The best order of 6 unequal ions on a ring

6 classical particles move on a circle of radius 1: 1 of kind A (charge q = 1), 1 of kind B (charge q = 2), 1 of kind C (charge q = 3), 2 of kind D (charge q = 4) and 1 of kind E (charge q = 6). A pair at chord distance r adds qq′/r. Find the order in the ground state, and enclose its energy E₀.

Bounds, including the cost of other orders, are rounded outwards (lower ones down, upper ones up), and the closest rival's energy down and its slack up. Percentages come from the printed bounds.

Clusters first. Each pair is best off diametrically opposite, which gives AB 1 × 1, AC 1 × 1.5, AD 2 × 2, AE 1 × 3, BC 1 × 3, BD 2 × 4, BE 1 × 6, CD 2 × 6, CE 1 × 9, DD 1 × 8, DE 2 × 12. So E₀ ≥ 79.5. The sum of a triple's three such pair energies has the minimum (certified as below) ABC 6.228 (×1), ABD 7.859 (×2), ABE 11.073 (×1), ACD 10.611 (×2), ACE 14.895 (×1), ADD 13.321 (×1), ADE 18.665 (×2), BCD 14.893 (×2), BCE 20.409 (×1), BDD 18.276 (×1), BDE 24.912 (×2), CDD 23.051 (×1), CDE 30.938 (×2), DDE 36.823 (×1). Each pair lies in 4 triples, and dividing the total by 4 gives E₀ ≥ 89.95. The 15 clusters of 4, divided by 6, give 98.32. The 6 clusters of 5, divided by 4, give 105.40.

In a fixed cyclic order a pair's angle θ stays between 0 and 2π, and with r = 2 sin(θ/2) its energy has a second derivative of at least (1/8)qq′. Under shifts δ with Σqδ = 0, the pairs' Taylor terms ½ × (1/8)qq′(δ − δ′)² add up to (5/4)Σqδ², as Σq = 20. So trial angles with net torques G (per radian) bound their whole order by E ≥ E_trial − Σ (1/5)G²/q. Take ADCDBE at 0, 48.8, 113.1, 177.5, 235.1, 302.4 degrees. For each later particle, a row gives the distance, the pair energy and the torque on that particle, each calculated from the angles.
A₁ | 0.826, 4.84139, 5.336 | 1.669, 1.79777, 0.594 | 2, 2.00048, 0.022 | 1.773, 1.12789, −0.294 | 0.964, 6.22725, −5.664
D₂ | 1.064, 11.27528, 8.97 | 1.803, 8.87454, 2.131 | 1.997, 4.00605, −0.11 | 1.601, 14.9863, −5.606
C₃ | 1.066, 11.25965, 8.94 | 1.749, 3.43006, 0.951 | 1.993, 9.02972, −0.367
D₄ | 0.964, 8.303, 7.552 | 1.773, 13.53474, 3.53
B₅ | 1.108, 10.82801, 8.133
particle | G | slack
A₁ | 0.006 | 7.2×10⁻⁶
D₂ | −0.049 | 0.00012
C₃ | 0.04 | 0.00011
D₄ | 0.011 | 6.1×10⁻⁶
B₅ | −0.034 | 0.00012
E₆ | 0.026 | 2.3×10⁻⁵
The rows' pair energies sum to 15.99478 + 39.14217 + 23.71943 + 21.83774 + 10.82801. The minimum for ADCDBE is therefore in [111.52174, 111.52214].

trial for ADCDBE | lower | upper | gap/E₀
equal spacing | 108.3 | 112.4 | 3.7%
equilibrium rounded to 5° | 111.30 | 111.62 | 0.29%
equilibrium rounded to 1° | 111.502 | 111.527 | 0.022%
equilibrium rounded to 0.1° | 111.52174 | 111.52214 | 0.00036%
Measured from the final upper bound, the cluster bounds leave 29%, 19%, 12% and 5.5%.

The closest rival, ADDCBE, taken at 0, 48.9, 119.8, 184.1, 235.5, 302.4, has the torques 0.004, −0.003, 0.038, −0.038, 0.021, −0.022, so it can't go below its energy less its slack, 111.5572 − 0.0003 = 111.5569. Certifying all 30 orders (up to rotation and reflection) at their equilibria, in interval arithmetic, took 0.03 s. The table has the lowest 14 and the highest two.
rank | order | spacings, each to the nearest degree | E, at least
1 | ADCDBE | 49, 64, 64, 58, 67, 58 | 111.52208
2 | ADDCBE | 49, 71, 64, 51, 67, 58 | 111.5572
3 | ACDDBE | 43, 64, 71, 58, 67, 57 | 111.5610
4 | ADBDCE | 49, 57, 57, 65, 76, 58 | 111.5716
5 | ADBECD | 47, 57, 67, 76, 65, 47 | 111.5963
6 | ADDBCE | 49, 71, 57, 51, 75, 58 | 111.6019
7 | ACEBDD | 42, 75, 67, 58, 71, 47 | 111.637
8 | ACDBDE | 43, 64, 57, 57, 82, 57 | 111.650
9 | ADCBDE | 49, 64, 51, 57, 82, 58 | 111.660
10 | ABDDCE | 36, 56, 71, 65, 76, 56 | 111.663
11 | ADCBED | 48, 64, 51, 67, 82, 48 | 111.668
12 | ADBCDE | 49, 56, 51, 64, 83, 58 | 111.669
13 | ACDBED | 42, 64, 57, 68, 82, 47 | 111.697
14 | ABECDD | 36, 66, 76, 65, 71, 47 | 111.705
29 | ABCDED | 35, 50, 64, 83, 82, 46 | 111.943
30 | ABDEDC | 35, 56, 82, 83, 64, 41 | 111.975
The first equilibrium's energy is at most 111.52209. So 111.52208 ≤ E₀ ≤ 111.52209, and the ground state is ADCDBE. Any inequivalent order costs at least 0.035 more, about 0.031% of E₀.